Lehmann's bounds on three ³A₁ levels of HeH₅⁵⁺ (centred trigonal bipyramid, R = 2 bohr)

Two electrons move in the continuum around fixed nuclei: He and H(2) are the poles of a trigonal bipyramid and H(3), H(4) and H(5) its equator, all at a distance R from H(1) at its centre, where R = 2. In atomic units Ĥ = h₁ + h₂ + 1/r₁₂, with h = −∇²/2 − 1/r_H(1) − 2/r_He − 1/r_H(2) − 1/r_H(3) − 1/r_H(4) − 1/r_H(5). Energies omit the nuclear repulsion, 4·1/2 + 2/2 + 3·1/2.8284 + 3·2/2.8284 + 3·1/3.4641 + 2/4 ≈ 7.548. The point group is C3v, with H(1) at (0, 0, −0.29), He at (0, 0, 1.71), H(2) at (0, 0, −2.29) and H(3) at (2.00, 0, −0.29) and the others placed by symmetry. In the sector ³A₁ (totally symmetric), the levels are E₀ ≤ E₁ ≤ …, with each multiplet counted once. Enclose the lowest few together.

Energy bounds are rounded outwards (lower ones and ρ down, upper ones up), and certified gaps are rounded up. Heights above E₀ and their percentages come from the printed bounds.

The states of h below −1.25 are counted by the eigenvalues above 1 of its Birman–Schwinger kernel. Expanding that in 1710 Sturmians, with a bound on the rest, shows that eigenvalue number 23 is at most 0.972, so there are only 22: 9×a₁ + 6×e + a₂. Gaussian orbitals |i⟩ approximate those, and 2×e + 3×a₁ more allow for correlation. Bounds on their residuals prove h ≥ Σ eᵢ|i⟩⟨i| − 1.25(1 − P), where P projects on all 29. These are the main ones used below, with their radius about the centre of charge, their mean inverse distance from each kind of centre (which shows where they sit) and their e:

orbital | √⟨r²⟩ | ⟨1/r_H(1)⟩ | ⟨1/r_He⟩ | ⟨1/r_H(2)⟩ | ⟨1/r_H(3)⟩ | e
1a₁ | 1.71 | 0.63 | 1.77 | 0.28 | 0.39 | −3.891
2a₁ | 1.51 | 1.10 | 0.73 | 0.50 | 0.49 | −3.276
3a₁ | 2.25 | 0.60 | 0.43 | 1.02 | 0.39 | −2.441
4a₁ | 2.3 | 0.72 | 0.40 | 0.35 | 0.55 | −2.230
5a₁ | 2.5 | 0.55 | 0.56 | 0.60 | 0.38 | −1.758
6a₁ | 3.2 | 0.37 | 0.61 | 0.25 | 0.32 | −1.726

Without repulsion a configuration has its bare energy, the sum of its e. A state with an electron outside P is only known to lie above −3.891 − 1.25 = −5.141, a ceiling on every bound from these orbitals. Bazley's projection restores part of the repulsion: by Cauchy–Schwarz, 1/r₁₂ is at least the operator that is (Q r₁₂ Q)⁻¹ on a set Q of configurations and 0 elsewhere, so that replacement lowers every level.

Alone in Q, a configuration is lifted by 1/⟨r₁₂⟩, which is less than its true ⟨1/r₁₂⟩, while the others stay at their bare energies. The lowest few are:

sector | configuration | bare | ⟨r₁₂⟩ | bare + 1/⟨r₁₂⟩ | ⟨1/r₁₂⟩
³A₁ | 1a₁ 2a₁ | −3.891 − 3.276 = −7.167 | 2.411 | −6.75 | 0.468
³A₁ | 1a₁ 3a₁ | −3.891 − 2.441 = −6.332 | 3.214 | −6.02 | 0.374
³A₁ | 1a₁ 4a₁ | −3.891 − 2.230 = −6.121 | 2.802 | −5.76 | 0.404
³A₁ | 2a₁ 3a₁ | −3.276 − 2.441 = −5.717 | 2.674 | −5.34 | 0.442
³A₁ | 1a₁ 5a₁ | −3.891 − 1.758 = −5.649 | 2.849 | −5.30 | 0.462
³A₁ | 1a₁ 6a₁ | −3.891 − 1.726 = −5.617 | 2.656 | −5.24 | 0.448
³A₁ | 2a₁ 4a₁ | −3.276 − 2.230 = −5.506 | 2.638 | −5.13 | 0.434

That projection supplies a ρ ≤ Eₙ. Take the lowest n Ritz functions ψ of K correlated Gaussians, with upper bounds λ and residuals r = (Ĥ − λ)ψ. If their matrix of (Ĥ − x)(Ĥ − ρ) has k negative eigenvalues, then at least k levels lie between x and ρ, so Eₙ₋ₖ > x. That is Lehmann's bound. Even with half its kinetic energy, h is certified to stay above −7.5. So with T the electrons' kinetic energy and any s > 0, Ĥ + c ≥ (T + s)/2 for c = 15 + s/2. Dividing the product by Ĥ + c gives a weighted bound, in which (ρ + c)μ takes the place of ‖r‖² when x is near λ, for a certified μ ≥ 2⟨r|(T + s)⁻¹|r⟩. For comparison, "one by one" estimates the gap from applying that to single functions from the top down, each taking as its ρ the better of the result for the level above and Bazley's bound on it.

³A₁ has 12·11/2 (a₁⊗a₁) + 8·7/2 (e⊗e) = 94 configurations. With Q made from the lowest orbitals:

orbitals | size of Q | E₀ ≥ | E₁ ≥ | E₂ ≥ | E₃ ≥
2 | 1 | −6.753 | −6.332 | −6.121 | −5.717
5 | 3 | −6.743 | −6.121 | −6.005 | −5.649
8 | 7 | −6.738 | −6.005 | −5.759 | −5.649
12 | 18 | −6.731 | −5.991 | −5.755 | −5.316
22 | 51 | −6.730 | −5.987 | −5.747 | −5.308
26 | 64 | −6.729 | −5.987 | −5.746 | −5.308
29 | 94 | −6.724 | −5.984 | −5.739 | −5.305

Take n = 3, ρ = −5.305, s = 5 and c = 17.5. In brackets is each Ritz value's gap to its weighted lower bound, with both rounded outwards:

K | λ₀ | λ₁ | λ₂ | seconds
6 | −6.604 (4.080) | −5.817 (3.159) | −5.550 (2.395) | 0.4
12 | −6.686 (2.282) | −5.913 (1.200) | −5.646 (1.403) | 0.9
24 | −6.704 (0.169) | −5.954 (0.487) | −5.711 (0.658) | 3.0
48 | −6.7143 (0.0367) | −5.970 (0.143) | −5.724 (0.194) | 10
96 | −6.7161 (0.0077) | −5.9741 (0.0262) | −5.728 (0.039) | 40
192 | −6.7165 (0.0012) | −5.9747 (0.0044) | −5.7286 (0.0059) | 160

At K = 192, the certified gaps compare with the estimates from the matrix's diagonal alone:

level | ‖r‖²/(ρ − λ) | unweighted gap | μ(ρ + c)/(ρ − λ) | weighted gap | one by one
E₀ | 0.317/1.4115 ≈ 0.22 | 0.23 | 0.000127·12.195/1.4115 ≈ 0.0011 | 0.0012 | 0.0020
E₁ | 0.317/0.6697 ≈ 0.47 | 0.48 | 0.000233·12.195/0.6697 ≈ 0.0042 | 0.0044 | 0.011
E₂ | 0.304/0.4236 ≈ 0.72 | 0.72 | 0.000200·12.195/0.4236 ≈ 0.0058 | 0.0059 | 0.0058

level | leading configurations (uncertified) | best enclosure | height above E₀
E₀ | 1a₁ 2a₁ 98% | [−6.7177, −6.7165] | —
E₁ | 1a₁ 3a₁ 96% | [−5.9791, −5.9747] | [0.7374, 0.7430] (±0.38%)
E₂ | 1a₁ 4a₁ 98% | [−5.7345, −5.7286] | [0.9820, 0.9891] (±0.36%)